Electrons at fillings 2/9, 3/8 and 2/3 of the n = 2 Landau level, with Yukawa repulsion

Spin-polarized electrons on the infinite plane are confined to the n = 2 Landau level, with ν particles per flux quantum. Lengths are in magnetic lengths ℓ, and energies in e²/ℓ. The pair potential is v(r) = exp(−0.3r)/r, with transform v̂(k) = 2π/√(k² + 0.09). The level's form factor is F = 1 − x + (1/8)x², with x = k². We bound ε, the least interaction energy per particle less the uniform mean field, in this projected model.

Bounds are rounded outwards: lower ones and their terms down, and upper ones (the trial states' energies) up. Gaps and percentages come from the printed numbers.

The guiding centres Rⱼ have a structure factor s = ⟨|Σⱼ exp(ik·Rⱼ)|²⟩/N ≥ 0, averaged over angles and without the mean density's peak. Write x = k² and [f] = ∫s f exp(−x/2) dx. A particle has on average aₘ = 2ν − 2(−1)ᵐ + [Lₘ] ≥ 0 partners of relative angular momentum m, with Laguerre's Lₘ(x). The statistics make aₘ = 0 for even m. Pairs of holes can't be negative in number either, so aₘ ≥ 8 − 4/ν for odd m. With U = (1 − x + (1/8)x²)² v̂/(4π), ε = ε₀ + [U]/2, where ε₀ = −½∫U exp(−x/2) dx = −0.29801, rounded down. Since s ≥ 0, any W ≤ U has [W] ≤ [U]. A certificate is a W whose moment the constraints bound from below. Interval arithmetic proves each inequality for all x > 0.

Those are the pair constraints. For three-fermion operators O, ⟨O†O + OO†⟩ ≥ 0 gives matrix conditions on the same unknowns. T2 is for a pair with odd m and a hole with angular momentum j about it, up to some m + j. Its diagonal is aₘ/4 + [ψ] ≥ 1, where ψ = 2(i!/(i + l)!) xˡ Lᵢ⁽ˡ⁾(x)² exp(−x/2), i = min(m, j) and l = |m − j|. T1 is for three particles, up to some total angular momentum, and starts with 3a₁ + a₃ ≥ 16 − 16/(3ν).

ν = 2/9. Use T2 for m = 3 and j = 2, with ψ = (2/3)x(3 − 3x + (1/2)x²)² exp(−x/2). The optimum with pair constraints alone violates it, with a₃/4 + [ψ] = 0.923.
W = 0.0845L₀ + 0.0399L₂ + 0.02425L₃ + 0.0675L₄ + 0.0111L₅ + 0.0226ψ = 0.22725 − 0.47805x + 0.62865x²/2 − 0.40525x³/6 + 0.123x⁴/24 − 0.0111x⁵/120 + 0.0226ψ ≤ U

x | 0.5 | 1.2 | 2 | 4 | 6.7 | 10 | 15
U | 0.1837 | 0.0002 | 0.0865 | 0.2472 | 0.0015 | 1.928 | 25.68
W | 0.0742 | 0.00005 | 0.0782 | 0.2470 | 0.0001 | 1.875 | 25.66

So [W] = 0.3357 − 0.4545ν + 0.0186a₃ + 0.0111a₅ + 0.0226(a₃/4 + [ψ] − 1), and ε ≥ −0.29801 + 0.11735 = −0.18066.

ν = 3/8. Use T2 for m = 1 and j = 1, with ψ = 2(1 − x)² exp(−x/2). The optimum with pair constraints alone violates it, with a₁/4 + [ψ] = 0.821.
W = 0.0533L₀ + 0.01425L₁ + 0.0321L₂ + 0.0541L₄ + 0.0074L₅ + 0.057ψ = 0.16115 − 0.33185x + 0.4307x²/2 − 0.2904x³/6 + 0.0911x⁴/24 − 0.0074x⁵/120 + 0.057ψ ≤ U

x | 0.5 | 1.3 | 2 | 4 | 5.8 | 10 | 14.5
U | 0.1837 | 0.0033 | 0.0865 | 0.2472 | 0.0729 | 1.928 | 21.38
W | 0.0654 | 0.0033 | 0.0723 | 0.2292 | 0.0727 | 1.832 | 21.36

So [W] = 0.2927 − 0.3223ν + 0.0074a₅ + 0.057(a₁/4 + [ψ] − 1), and ε ≥ −0.29801 + 0.08591 = −0.21210.

ν = 2/3. Use T2 for m = 1 and j = 1, with ψ = 2(1 − x)² exp(−x/2). The optimum with pair constraints alone violates it, with a₁/4 + [ψ] = 0.954.
W = 0.0533L₀ + 0.0144L₁ + 0.0321L₂ + 0.0542L₄ + 0.0076L₅ + 0.0576ψ = 0.1616 − 0.3334x + 0.4333x²/2 − 0.2928x³/6 + 0.0922x⁴/24 − 0.0076x⁵/120 + 0.0576ψ ≤ U

x | 0.5 | 1.3 | 2 | 4 | 5.8 | 10 | 14.2
U | 0.1837 | 0.0033 | 0.0865 | 0.2472 | 0.0729 | 1.928 | 19.06
W | 0.0656 | 0.0033 | 0.0728 | 0.2301 | 0.0723 | 1.839 | 19.03

So [W] ≥ 0.09253 + 0.0076(a₅ − 2) + 0.0576(a₁/4 + [ψ] − 1), and ε ≥ −0.29801 + 0.04626 = −0.25175.

Upper bounds come from Hartree–Fock states. Uniform occupation gives νε₀, and each density wave adds its direct energy less its exchange. Laughlin's 1/p state has aₘ = 0 for m < p, so its energy is at most the largest that the constraints then allow.

State | ν = 2/9 | ν = 3/8 | ν = 2/3
uniform occupation | −0.0662 | −0.1117 | −0.1986
stripes | −0.1435 (period 6) | −0.1833 (period 6.1) | −0.2357 (period 6.1)
triangular Wigner crystal | −0.1507 | −0.1628 | −0.2272 (of holes)
triangular crystal of 2-particle bubbles | −0.1535 | −0.1849 | −0.2393 (of holes)
triangular crystal of 3-particle bubbles | −0.1166 | −0.1861 | −0.2364 (of holes)
Laughlin fluid | 0.1202 (1/3 with quasiholes) | – | –
triangular crystal of 4-particle bubbles | – | −0.1714 | −0.2253 (of holes)
domains of Laughlin's 1/3 and 2/3 | – | −0.0369 | −0.1815

Optimized lower bounds follow, first from the pair constraints up to a given m, and last with one group of them left out.

Constraints | ν = 2/9 | ν = 3/8 | ν = 2/3 | Time
s ≥ 0 alone | −0.2981 | −0.2981 | −0.2981 | –
m ≤ 1 | −0.2981 | −0.2981 | −0.2981 | 0.09 s
m ≤ 3 | −0.2981 | −0.2981 | −0.2981 | 0.1 s
m ≤ 5 | −0.1852 | −0.2172 | −0.2536 | 0.05 s
m ≤ 7 | −0.1782 | −0.2161 | −0.2523 | 0.07 s
m ≤ 11 | −0.1780 | −0.2155 | −0.2520 | 0.08 s
m ≤ 15 | −0.1779 | −0.2154 | −0.2519 | 0.1 s
m ≤ 19 | −0.1778 | −0.2154 | −0.2519 | 0.1 s
pairs and T1 to 15 | −0.1778 | −0.2130 | −0.2519 | 0.2 s
pairs and T2 to 4 | −0.1778 | −0.2102 | −0.2506 | 0.1 s
pairs and T2 to 10 | −0.1765 | −0.2076 | −0.2493 | 0.5 s
pairs and T1 to 15 and T2 to 16 | −0.1757 | −0.2045 | −0.2482 | 1.1 s
m ≤ 19 without the statistics' zeros | −0.1779 | −0.2158 | −0.2522 | –
m ≤ 19 without aₘ ≥ 0 | −0.2019 | −0.2208 | −0.2519 | –
m ≤ 19 without hole pairs | – | – | −0.2569 | –

With gaps relative to the best trial state's gain over uniform occupation:
At ν = 2/9, −0.1757 ≤ ε ≤ −0.1535 (25%); T1 and T2 close 8.6% of the gap that pairs leave.
At ν = 3/8, −0.2045 ≤ ε ≤ −0.1861 (25%); T1 and T2 close 37% of the gap that pairs leave.
At ν = 2/3, −0.2482 ≤ ε ≤ −0.2393 (22%); T1 and T2 close 29% of the gap that pairs leave.

The first amplitudes at the relaxations' optima are uncertified, and 0 means under 0.0005.

m | 1 | 3 | 5 | 7
pseudopotential Vₘ | 0.172 | 0.144 | 0.102 | 0.0588
ν = 2/9: aₘ with pair constraints | 0.29 | 0 | 0 | 0
with T1 and T2 | 0.36 | 0 | 0 | 0.87
in the best trial state | 1.00 | 0.01 | 0.12 | 0.41
ν = 3/8: aₘ with pair constraints | 1.53 | 0 | 0 | 3.16
with T1 and T2 | 1.37 | 0.45 | 0.38 | 2.66
in the best trial state | 1.52 | 0.75 | 0.79 | 1.30
ν = 2/3: aₘ with pair constraints | 2.62 | 2.00 | 2.00 | 2.84
with T1 and T2 | 2.60 | 2.10 | 2.07 | 3.29
in the best trial state | 2.52 | 2.19 | 2.54 | 2.81